42 particles with the Coulomb repulsion 1/r in a periodic 2D cell

42 identical classical particles lie in a periodic cell of area 42, which is a 1 : √3 rectangle. They and their images interact by v(r) = 1/r, in a uniform neutralizing background. Enclose e₀, the least value of the energy per particle e.

Bounds, including the one on the difference from the infinite crystal, are rounded outwards (lower ones down, upper ones up) after allowing for numerical error, which can move even a round value. Gaps come from the printed bounds.

The edges are 4.924, 8.529, and the wave exp(2πik·x) with indices (n₁ n₂) has k² = q/72.746, where q = 3n₁² + n₂². Take Ewald's split v = s + w with s = erfc(√π r)/r, and let a hat denote the Fourier transform. Then e = b + ½ Σ s(r) + ½ Σ m ŵ(k). The first sum is over a particle's partners and images, averaged over particles, and the second over k ≠ 0, with m = |Σ exp(2πik·x)|²/1764. The constant is b = [−ŝ(0) − w(0)]/2 = −2. Both sums are nonnegative, so e₀ ≥ −2.0001.

A Bravais lattice fits if its reciprocal basis has integer indices with determinant ±42. The best found are:
basis | q | first three r (partners) | ½ Σ s | ½ Σ m ŵ | e, at most
(1 9) (5 3) | 84, 84 | 1.075 (6), 1.861 (6), 2.149 (6) | 0.01974211 | 0.01974211 | −1.9605157
(2 −8) (5 1) | 76, 76 | 1.022 (4), 1.218 (2), 1.641 (2) | 0.02224 | 0.02224 | −1.95552
(4 −5) (2 8) | 73, 76 | 1.002 (2), 1.022 (2), 1.268 (2) | 0.023413 | 0.023413 | −1.95317
(1 8) (5 −2) | 67, 79 | 0.96 (2), 1.042 (2), 1.407 (2) | 0.026003 | 0.026003 | −1.9479
None of 304 numerical descents beats the first.

Following Delsarte and Yudin, move a function g(x) = Σ g_k cos(2πk·x)/42 from the first sum to the second. Both stay nonnegative if g lies below s summed over images and g_k ≥ −ŵ(k), and the bound rises by [g₀ − g(0)]/2. Linear programs find g, and Taylor bounds on boxes prove the inequality. Gaps are relative to the 0.0395 between b and the upper bound. Unused waves have g_k = 0, so their ½ Σ m ŵ is dropped, which is listed for the best trial on the same scale. The relaxed (dual) optimum can give an unused wave an impossible m ≤ −0.002, and the first with k² < 5.5 is named.
q up to | waves | lower bound | gap | dropped | violated | seconds
21 | 40 | −1.9966 | 91% | 50% | m(0 5) = −0.46 | 0.09
48 | 84 | −1.9846 | 61% | 50% | m(0 7) = −0.061 | 0.1
81 | 148 | −1.9807 | 51% | 50% | m(4 7) = −0.021 | 0.3
163 | 298 | −1.960633 | 0.30% | under 0.1% | m(0 13) = −0.012 | 0.7 (second of two passes)
244 | 444 | −1.9605249 | 0.023% | under 0.1% | – | 7.3
364 | 668 | −1.9605222 | 0.016% | under 0.1% | – | 13
So −1.9605222 ≤ e₀ ≤ −1.9605157. The smallest gaps also reflect the solver's tolerance, which tightens from row to row.

Some waves of the best certificate, with m averaged over those related by symmetry (uncertified; 0 means zero within the solvers' tolerance):
indices | number | q | k | ŵ | ŵ + g_k | m, relaxed | m, trial
(0 1) | 2 | 1 | 0.117 | 6.56 | 6.60 | 0 | 0
(1 0) | 2 | 3 | 0.203 | 3.01 | 3.04 | 0 | 0
(0 2) | 2 | 4 | 0.234 | 2.37 | 2.41 | 0 | 0
(0 8) | 2 | 64 | 0.938 | 0.0200 | 0.00501 | 0 | 0
(4 4) | 4 | 64 | 0.938 | 0.0200 | 0.00511 | 0 | 0
(1 8) | 4 | 67 | 0.960 | 0.0168 | 0.0030 | 0 | 0
(4 5) | 4 | 73 | 1.002 | 0.0120 | 0.00060 | 0 | 0
(5 0) | 2 | 75 | 1.015 | 0.0108 | 7.3×10⁻⁷ | 0 | 0
(2 8) | 4 | 76 | 1.022 | 0.0102 | 1.6×10⁻⁶ | 0 | 0
(3 7) | 4 | 76 | 1.022 | 0.0102 | 3.7×10⁻⁷ | 0 | 0
(5 1) | 4 | 76 | 1.022 | 0.0102 | 4.8×10⁻⁷ | 0 | 0
(5 2) | 4 | 79 | 1.042 | 0.00863 | 1.7×10⁻⁷ | 0 | 0
(0 9) | 2 | 81 | 1.055 | 0.00774 | 1.8×10⁻⁷ | 0 | 0
(1 9) | 4 | 84 | 1.075 | 0.00658 | 0 | 0.50 | 0.50
(4 6) | 4 | 84 | 1.075 | 0.00658 | 0 | 0.50 | 0.50
(5 3) | 4 | 84 | 1.075 | 0.00658 | 0 | 0.50 | 0.50
(3 8) | 4 | 91 | 1.118 | 0.00452 | 1.9×10⁻⁷ | 0 | 0
(5 4) | 4 | 91 | 1.118 | 0.00452 | 1.7×10⁻⁷ | 0 | 0
(2 9) | 4 | 93 | 1.131 | 0.00406 | 2.5×10⁻⁷ | 0 | 0
(4 7) | 4 | 97 | 1.155 | 0.00329 | 9.6×10⁻⁷ | 0 | 0

The infinite triangular crystal has e = −1.96051579. The trial matches that, and nothing in this cell is more than 6.5×10⁻⁶ lower.